Ten spin-polarized fermions on Haldane's sphere at 2l = 20 with Gaussian repulsion

N = 10 spin-polarized fermions share the 21 orbitals of one Landau level on a sphere, a finite shell with l = 10. That is one flux quantum below the value 2l = 2 N + 1 of the anti-Pfaffian ν = 1/2 state. With n_m the number of pairs of angular momentum 2l − m (m odd), and Haldane's pseudopotentials V_m as coefficients,
H = 0.127 n₁ + 0.016 n₃ + 0.002 n₅.
These are the rounded values for exp(−r²/2) in the n = 0 Landau level, with r the chord in magnetic lengths ℓ and radius √10. There is no neutralizing background. Bound the ground-state energy E.

Bounds are rounded outwards (lower ones down, upper ones up), and the certificate's constant down. Gaps come from the printed numbers, and the shares of the excess are rounded to sum to 100%.

The 10 numbers n_m ≥ 0 sum to 45. Spread evenly over the pair states they give 1.195, the mean energy of all 352,716 states. The occupations 100001111100000011110 of the L_z orbitals give E ≤ 0.816. An unrestricted determinant (0.2 s) gives E ≤ 0.767. The best vector in 9,686 occupation states (0.5 s) gives E ≤ 0.615. Gaps to the best upper bound are given as shares of the 0.580 gained below that mean.

Minimizing ⟨H⟩ over mean n_m, under conditions that every state obeys, bounds E from below. The rank-k density multipole has the square G_k = 10 + 2 Σ R_k(m) n_m ≥ 0, where the 6j symbol in R_k(m) = 21(−1)^m{10 10 20−m; 10 10 k} makes it a polynomial in x = (20 − m)(21 − m)/220 − 1: R₁ = x, R₂ = (660 x² + 3 x − 220)/437.
With G₁ alone, the minimum 0.021 has n₅ = 305/29 and n₇ ≈ 34.48, where R₁ ≈ 0.091, −0.173 and G₁ = 0. Dually, with rounded multipliers, every V_m ≥ 0.0013 + 0.0076 R₁, and Σ R_k n_m ≥ −5, so E ≥ 45·0.0013 − 5·0.0076 ≥ 0.020.
With G₁ and G₂ alone, the minimum 0.175 has n₃ ≈ 7.62, n₅ ≈ 26.86 and n₁₉ ≈ 10.52, where R₂ ≈ −0.270, −0.490, 0.973 and G₁ = G₂ = 0. Dually, again with rounded multipliers, every V_m ≥ 0.0097 + 0.0309 R₁ + 0.0215 R₂, so E ≥ 45·0.0097 − 5·0.0524 ≥ 0.174.
With G₁, …, G₃ alone, the minimum 0.312 has n₃ ≈ 18.67, n₅ = 698/99, n₁₁ ≈ 9.26 and n₁₃ = 511/51, where R₃ ≈ −0.449, −0.148, 0.379, 0.092 and G₁ = G₂ = G₃ = 0.
With G₁, …, G₄ alone, the minimum 0.327 has n₃ ≈ 20.03, n₅ ≈ 3.38, n₉ ≈ 4.26, n₁₁ ≈ 14.33 and n₁₉ ≈ 2.99, where R₄ ≈ −0.134, 0.342, −0.098, −0.402, 0.909 and G₁ = G₂ = G₃ = G₄ = 0.
Each row gives the bound, and the multipole that its minimum violates most, both from unrounded n_m.
conditions | E ≥ | gap | worst multipole | time
G_k, k ≤ 1 | 0.021 | 102% | G₂ = −32 | <1 ms
G_k, k ≤ 2 | 0.175 | 76% | G₃ = −25 | <1 ms
G_k, k ≤ 3 | 0.312 | 52% | G₄ = −5.1 | <1 ms
G_k, k ≤ 4 | 0.327 | 50% | G₁₀ = −5.7 | <1 ms
G_k, k ≤ 5 | 0.327 | 50% | G₁₀ = −5.7 | <1 ms
G_k, k ≤ 6 | 0.327 | 50% | G₁₀ = −5.7 | <1 ms
G_k, k ≤ 8 | 0.327 | 50% | G₁₀ = −5.8 | 2 ms
G_k, k ≤ 10 | 0.328 | 49% | G₁₁ = −4.7 | 2 ms
G_k, k ≤ 12 | 0.351 | 46% | all ≥ 0 | 2 ms
Onsager's choice, subtracting the potential's own multipole expansion, gives −0.105 (gap 124%).

A rounded certificate for the full linear program subtracts
0.0482 G₁ + 0.0457 G₂ + 0.0248 G₃ + 0.0064 G₄ + 0.0041 G₉ + 0.0095 G₁₀ + 0.0101 G₁₁ + 0.0044 G₁₂
from H, leaving the constant −1.53200 and pair energies ≥ 0.04176. So E ≥ 45·0.04176 − 1.53200 ≥ 0.347. The best trial state's excess of 0.268 over that sits, by unrounded values, in G₃ (26%), G₂ (19%), G₄ (15%), G₁₁ (11%), G₁₀ (10%) and G₁₂ (6%), with the other 13% in smaller terms. The unrounded certificate, which isn't printed, proves the stronger 0.351.

For cubic O, O†O + OO† has no three-body part, so it constrains the n_m too. Its positivity for O = a†a†a† (T1: 25 blocks up to 4×4, 30 ms) gives 0.477 (gap 24%). Adding O = a†a†a (T2: 29 blocks up to 10×10, 70 ms) gives 0.553 (gap 11%). In all, 0.553 ≤ E ≤ 0.615, with the lower bound from the run with T2, whose own certificate isn't printed.

The mean n_m at each optimum, and the structure factor from all the unrounded n_m (uncertified):
m | x | spread evenly | linear program | + T1, T2 | best trial
1 | 0.73 | 8.36 | 0.34 | 2.57 | 3.17
3 | 0.39 | 7.50 | 18.72 | 13.39 | 12.39
5 | 0.09 | 6.64 | 4.36 | 6.72 | 6.57
7 | −0.17 | 5.79 | 1.02 | 3.63 | 4.50
9 | −0.40 | 4.93 | 6.50 | 4.73 | 5.27
11 | −0.59 | 4.07 | 5.17 | 5.59 | 5.04
13 | −0.75 | 3.21 | 5.65 | 4.14 | 3.59
15 | −0.86 | 2.36 | 1.92 | 2.56 | 2.31
17 | −0.95 | 1.50 | 1.34 | 1.21 | 1.48
19 | −0.99 | 0.64 | 0 | 0.45 | 0.69
G_k/10 for k = 1, …, 12, linear program: 0, 0, 0, 0, 2.27, 2.23, 1.18, 0.29, 0, 0, 0, 0.
+ T1, T2: 0.00, 0.09, 0.22, 0.47, 1.70, 1.48, 0.86, 0.57, 0.37, 0.22, 0.23, 0.35.
Best trial: 0.03, 0.11, 0.28, 0.63, 1.38, 1.43, 0.85, 0.57, 0.38, 0.29, 0.30, 0.39.

Adding ⟨H⟩ ≤ 0.615 and extremizing each quantity proves that every ground state has 2.56 ≤ ⟨n₁⟩ ≤ 3.33, 11.28 ≤ ⟨n₃⟩ ≤ 13.87, 7.11 ≤ ⟨G₆⟩ ≤ 21.33 and G₁ ≤ 1.44. As L(L + 1) = 110 G₁, its angular momentum is L ≤ 12, out of a possible 55.